The inverse-distance sum at H in CH₂Cl⁻ from energy bounds alone

CH₂Cl⁻ has the mirror plane yz, with z pointing from C to Cl and the CH₂ bisector tilted by ω from −z towards +y. It has C–H = 1.13 Å, C–Cl = 2.00 Å, ∠HCH = 99° and ω = 80°. Ĥ is the Coulomb Hamiltonian of 12 electrons (14 more are frozen) in 9 orbitals: 7a′² 2a″² 8a′² 9a′² 3a″² 10a′² of Hartree–Fock (RHF) in aug-cc-pVDZ, and the 3 virtual combinations closest to the STO-3G space. Its rounded integrals define a finite-basis problem, not the continuum one. Energies are in mEh, with totals counted from E(RHF) = −498.473 Eh. The Fock levels are 7a′ −624 (49% on C), 2a″ −317, 8a′ −263 (66% on Cl), 9a′ −226 (88% on Cl), 3a″ −198 (84% on Cl), 10a′ −103 (75% on C), 11a′ 516 (76% on C), 4a″ 820 (52% on C) and 12a′ 869. Percentages are uncertified weights of orbitals on sets of like atoms and, below, of vectors in excitations i → a of the RHF determinant (only the largest are listed).

ψ is the lowest of 1292 ¹A′ states (in Cs), and A is the inverse-distance sum at H, Σ1/r over the active electrons, with r measured from the H nucleus, averaged over the 2 such atoms (in a₀⁻¹). Operators are projected on these states. Enclose ⟨A⟩ in ψ from the concavity of the lowest energy of Ĥ + λA, using a sharp floor under the second level and these trial states, found anew at each λ in fixed orbitals: Ritz vectors in the Hartree–Fock determinant's Krylov spaces. Bounds are rounded outwards. Widths are taken from the printed bounds; other table entries, intermediate steps and diagnostics use unrounded values.

As exceptions, the worked example's bounds on ⟨A⟩, its δ, each λ* and ratios quoted in the text come from the printed numbers. The Ritz bound U is rounded up, and Temple's L down.

Shell by shell, RHF gives 2×0.5258 (7a′) + 2×0.5501 (2a″) + 2×0.3076 (8a′) + 2×0.2447 (9a′) + 2×0.2878 (3a″) + 2×0.3495 (10a′) ≈ 4.531. A's spectrum lies between A₋ = 3.69 and A₊ = 6.61. With ψ as a trial state, the lowest ¹A′ level of Ĥ + λ(A − 4.53) obeys E₀(λ) ≤ E₀(0) + λ(⟨A⟩ − 4.53). So ⟨A⟩ is enclosed by a Ritz bound U ≥ E₀(0) and Temple's L = E − σ²/(β − E) ≤ E₀(±λ), where E and σ are a trial state's mean energy and spread. β is the second level (at λ = 0, 92% 10a′ → 11a′) rounded down, and is proved by an untimed Cholesky factorization after lifting the lowest state. λ is in mEh per a₀⁻¹.

Krylov 6 (6 functions) has U = −53.230. At λ = 50, L = −52.8037 − 9.7558²/(195 + 52.8037) ≈ −53.188, so ⟨A⟩ ≥ 4.53 + (−53.188 + 53.230)/50 ≈ 4.530. At λ = −50, L = −54.2199 − 12.139²/(193 + 54.2199) ≈ −54.816, so ⟨A⟩ ≤ 4.53 + (−53.230 + 54.816)/50 ≈ 4.562.
λ | E | σ | β | L | ⟨A⟩
−200 | −60.654 | 15.5 | 183 | −61.639 | ≤ 4.573
−100 | −55.782 | 13.3 | 190 | −56.501 | ≤ 4.563
−50 | −54.220 | 12.1 | 193 | −54.816 | ≤ 4.562
−20 | −53.558 | 11.4 | 194 | −54.085 | ≤ 4.573
−10 | −53.383 | 11.2 | 194 | −53.888 | ≤ 4.596
0 | −53.230 | 10.9 | 194 | −53.714 | –
10 | −53.100 | 10.7 | 195 | −53.561 | ≥ 4.496
20 | −52.992 | 10.5 | 195 | −53.434 | ≥ 4.519
50 | −52.804 | 9.76 | 195 | −53.188 | ≥ 4.530
100 | −52.931 | 8.78 | 196 | −53.241 | ≥ 4.529
200 | −54.805 | 8.37 | 195 | −55.086 | ≥ 4.520

Summed over excited states, the uncertified curvature −E₀″(0) is χ = 2×0.146²/483 (64% 8a′ → 11a′) + 2×0.0850²/726 (71% 3a″ → 4a″) + 2×0.159²/872 (51% 2a″ → 4a″) + 2×0.0962²/1151 (51% 7a′ → 12a′) + … ≈ 0.000226. If the uncertainty δ = U − L(0) = 0.484 and χ stayed constant, ±λ would give a width of 2δ/λ + χλ, which is least, 0.030, at λ* = √(0.968/0.000226) ≈ 65. Of the actual 0.032, rounding aside, about 55% comes from the errors of L, 37% from curvature and the rest from the error of U. Upper bounds E cannot replace L: doing so at λ = ±1 would claim [4.54402, 4.54424], and miss the true 4.54437.

For each trial space, trying round λ in a range set by λ*, the excitation gap and A's spread, and with the width in units of 0.0134, the distance from RHF's 4.5310 to the uncertified true 4.5444:
trial | dimension | ms each | δ | λ* | best λ tried | lower | upper | width
RHF | 1 | <0.1 | 420 | 1900 | ±500 | A₋ | 6.0 | 170
Krylov 2 | 2 | 3 | 35 | 560 | ±500 | 4.38 | 4.78 | 30
Krylov 4 | 4 | 7 | 3.1 | 170 | 200, −100 | 4.510 | 4.603 | 6.9
Krylov 6 | 6 | 10 | 0.48 | 65 | ±50 | 4.530 | 4.562 | 2.4
Krylov 8 | 8 | 12 | 0.076 | 26 | ±20 | 4.538 | 4.551 | 0.97
Krylov 12 | 12 | 18 | 0.0033 | 5.4 | ±5 | 4.5431 | 4.5456 | 0.19
Krylov 16 | 16 | 24 | 0.00034 | 1.7 | ±2 | 4.54397 | 4.54477 | 0.060

From Krylov 6 to Krylov 16, δ shrinks 1400-fold and the width 40-fold. The RHF value, 4.530998, is first excluded by Krylov 8, and Krylov 16 proves that correlation in this space raises ⟨A⟩ by 0.01297 to 0.01378 a₀⁻¹. Of the uncertified shift, 0.0134, changes of occupation (chiefly 2a″ −0.020, 10a′ −0.015, 11a′ +0.030, 4a″ +0.025 and 12a′ +0.021) supply 0.0099. The other 0.0035 is off-diagonal, A_pq times the density matrix, with its largest terms from 8a′–11a′ (2×0.0553×0.0351 ≈ 0.0039), 2a″–3a″ (2×0.159×(−0.00967) ≈ −0.0031) and 9a′–11a′ (2×0.0415×0.0204 ≈ 0.0017).

Varying C–Cl, with new orbitals but λ kept near its best value above, Krylov 16 gives:
C–Cl | RHF value | β − U | δ | λ | lower | upper
1.70 Å | 4.641 | 378 | 4.5×10⁻⁵ | ±1 | 4.64769 | 4.64799
2.00 Å | 4.531 | 247 | 0.00034 | ±2 | 4.54397 | 4.54477
2.30 Å | 4.418 | 181 | 0.0011 | ±2 | 4.4337 | 4.4354
2.70 Å | 4.279 | 142 | 0.0040 | ±5 | 4.2890 | 4.2918
3.20 Å | 4.117 | 127 | 0.0072 | ±10 | 4.1237 | 4.1270

So ⟨A⟩ falls at each step from 1.70 Å to 3.20 Å.